Density-matrix conditions for a seven-site cluster with 13 bonds in the Hubbard model

The seven sites have one orbital each, and the 13 bonds are 1–2–3–4–5, 6–7, 1–6, 1–7, 2–4, 2–5, 2–6, 2–7, 3–5 and 3–6. The Hamiltonian is H = −t Σ hᵢⱼ + U Σ nᵢ↑nᵢ↓, where hᵢⱼ = Σσ (c†ᵢσ cⱼσ + h.c.) hops along a bond. Here t = 1 and U = 4, so energies are in units of t.

We bound E₀, the lowest energy of this finite lattice model with four electrons and any spin, by minimizing ⟨H⟩ under conditions that every two-electron density matrix obeys. The dual solutions are verified in interval arithmetic.

Bounds are rounded outwards (lower ones down, upper ones up). Gaps, gains and their percentages come from the printed numbers.

The one-electron levels are −3.917, −1.732, 0.320, 1 (twice), 1.598 and 1.732, so four free electrons close a shell below a gap of 2.052. The best determinant found gives E₀ ≤ −9.0088 and a Lanczos vector of spin 0 over 441 determinants gives E₀ ≤ −9.6749, a correlation energy of 0.6661.

Averaged over spin rotations and the eight permutations of the sites that preserve H, the one- and two-electron density matrices have 156 distinct entries, which fix ⟨H⟩ and are tied by ⟨Σnᵢ⟩ = 4 and ⟨c†c(Σnᵢ − 4)⟩ = 0. Condition D asks for ⟨A†A⟩ ≥ 0 for every combination A of products cc, which gives blocks of 28 singlet and 21 triplet pairs. Alone, it lets all 6 electron pairs take the ground state of two electrons with the one-body terms divided by 3. That energy is at least −2.3196 for a singlet and −1.8832 for a triplet, so E₀ ≥ 6×(−2.3196) = −13.9176. This puts 3.76 electrons in one orbital.

Q does the same for c†c†, and G for c†c less a constant, with 49 charge and 49 spin operators. T1 and T2 ask for ⟨A†A + AA†⟩ ≥ 0 with A made of ccc or of c†cc, in which three-electron terms cancel; T2 has 343 spin-½ and 147 spin-3/2 operators. Symmetry splits the blocks further.

conditions | largest block | seconds | E₀ ≥ | gap/correlation energy
DQ | 11 | 0.07 | −10.247 | 86%
DG | 15 | 0.1 | −9.7266 | 7.8%
DQG | 15 | 0.2 | −9.7159 | 6.2%
DQG + T1 | 30 | 0.3 | −9.7027 | 4.2%
DQG + T2 terms within a bond | 27 | 0.2 | −9.7154 | 6.1%
DQG + T2 terms on any two sites | 39 | 0.3 | −9.7041 | 4.4%
DQG + T1 + T2 | 93 | 1.6 | −9.6779 | 0.45%

The optima found violate the missing conditions by these lowest eigenvalues, for A with a unit vector of coefficients over distinct products of spin orbitals.

optimum | Q (singlet, triplet) | G (charge, spin) | T1 (spin ½, 3/2) | T2 (spin ½, 3/2)
D | −0.93, −0.93 | −0.35, −3.8 | −0.96, −0.96 | −3.8, −3.8
DQ | imposed | −0.041, −0.11 | −0.032, −0.019 | −0.11, −0.14
DG | −0.020, ≥ 0 | imposed | −0.019, ≥ 0 | −0.029, −0.0094
DQG | imposed | imposed | −0.0060, ≥ 0 | −0.0099, −0.0063
DQG + T1 | imposed | imposed | imposed | −0.0052, −0.0048

A most violated T2 operator at the DQG optimum has 2%, 69% and 29% of its weight on one, two and three sites. Of the 0.0380 that T1 and T2 gain together, T1 alone brings 35% and T2 within bonds 1%. Taking one block out of DQG lowers its unrounded bound by 0.350 for D's singlets, 0.193 for G's spin block, 0.011 for Q's singlets, 0.007 for G's charge block and 0.004 for D's triplets, and by under 0.001 for Q's triplets. Some of the uncertified optimal moments compare with the symmetry-averaged trial state's as follows.

moment | DQ | DQG | all five | trial state
⟨n₁⟩ | 0.586 | 0.589 | 0.591 | 0.591
⟨n₂⟩ | 0.562 | 0.552 | 0.544 | 0.543
⟨n₃⟩ | 0.547 | 0.546 | 0.547 | 0.547
⟨n₁↑n₁↓⟩ | 0.019 | 0.038 | 0.040 | 0.040
⟨n₂↑n₂↓⟩ | 0.015 | 0.041 | 0.046 | 0.046
⟨n₃↑n₃↓⟩ | 0.014 | 0.034 | 0.036 | 0.036
⟨h₁₂⟩ | 0.642 | 0.642 | 0.644 | 0.644
⟨h₁₆⟩ | 1.027 | 1.029 | 1.037 | 1.038
⟨h₁₇⟩ | 1.095 | 1.098 | 1.102 | 1.104
⟨h₂₃⟩ | 0.811 | 0.817 | 0.815 | 0.815
⟨h₃₆⟩ | 0.230 | 0.238 | 0.222 | 0.220
⟨S₁·S₂⟩ | −0.067 | −0.046 | −0.044 | −0.044
⟨S₁·S₆⟩ | −0.177 | −0.138 | −0.140 | −0.140
⟨S₁·S₇⟩ | −0.212 | −0.167 | −0.170 | −0.170
⟨S₂·S₃⟩ | −0.116 | −0.087 | −0.081 | −0.081
natural occupation 1 | 1.962 | 1.952 | 1.949 | 1.948
natural occupation 2 | 1.862 | 1.886 | 1.901 | 1.905
natural occupation 3 | 0.039 | 0.041 | 0.040 | 0.039
natural occupation 4 | 0.039 | 0.040 | 0.040 | 0.039

As U varies, the first three rungs give these lower bounds.

U | best determinant | trial spin | E₀ ≤ | DQ | DG | DQG | last gap/correlation energy
−4 | −13.597 | 0 | −14.573 | −26.644 | −14.643 | −14.641 | 7.0%
1 | −10.7258 | 0 | −10.7753 | −10.856 | −10.7789 | −10.7780 | 5.5%
2 | −10.153 | 0 | −10.340 | −10.576 | −10.355 | −10.351 | 5.9%
4 | −9.0088 | 0 | −9.6749 | −10.247 | −9.7266 | −9.7159 | 6.2%
8 | −7.036 | 0 | −8.856 | −9.954 | −9.014 | −8.987 | 7.2%
16 | −5.442 | 0 | −8.099 | −9.750 | −8.434 | −8.387 | 11%